A sum of squares for two coupled anharmonic coordinates

A particle in two dimensions has H = −∇² + V with V = 4x²y² + 9y⁴ + x²/4 (ħ²/2m = 1). E₀ is its lowest energy. Enclose E₀ between a sum of squares and a Gaussian.

Bounds are rounded outwards (lower ones down, upper ones up). Gaps and percentages come from the rounded numbers as printed.

For any real vector field W, H = ΣAᵢ†Aᵢ + U with Aᵢ = ∂ᵢ + Wᵢ and U = V + div W − |W|². So E₀ ≥ min U.

W = (x/2, y/2) has div W = 1 and |W|² = x²/4 + y²/4, so
  U = 4x²y² + 9y⁴ − y²/4 + 1
    = 9(y² − 1/72)² + 4x²y² + 575/576
and E₀ ≥ 575/576 > 0.99.

W = (x/2, 2y) has div W = 5/2 and |W|² = x²/4 + 4y², so
  U = 4x²y² + 9y⁴ − 4y² + 5/2
    = 9(y² − 2/9)² + 4x²y² + 37/18
and E₀ ≥ 37/18 > 2.05.

Upper bound. Let ψ² be Gaussian with variances (α, β) and mean 0, so that its kinetic energy is 1/(4α) + 1/(4β). Here ⟨V⟩ = 4αβ + 27β² + α/4. With α = 2/3 and β = 1/6, E₀ ≤ (3/8 + 3/2) + (4/9 + 3/4 + 1/6) = 233/72 < 3.24.

So 2.05 ≤ E₀ ≤ 3.24, a gap of 38% of the zero-point energy. Numerically (uncertified) E₀ ≈ 3.143. On the same scale the lower bounds 0.99 and 2.05 miss it by 69% and 35%, and the upper by 3.1%.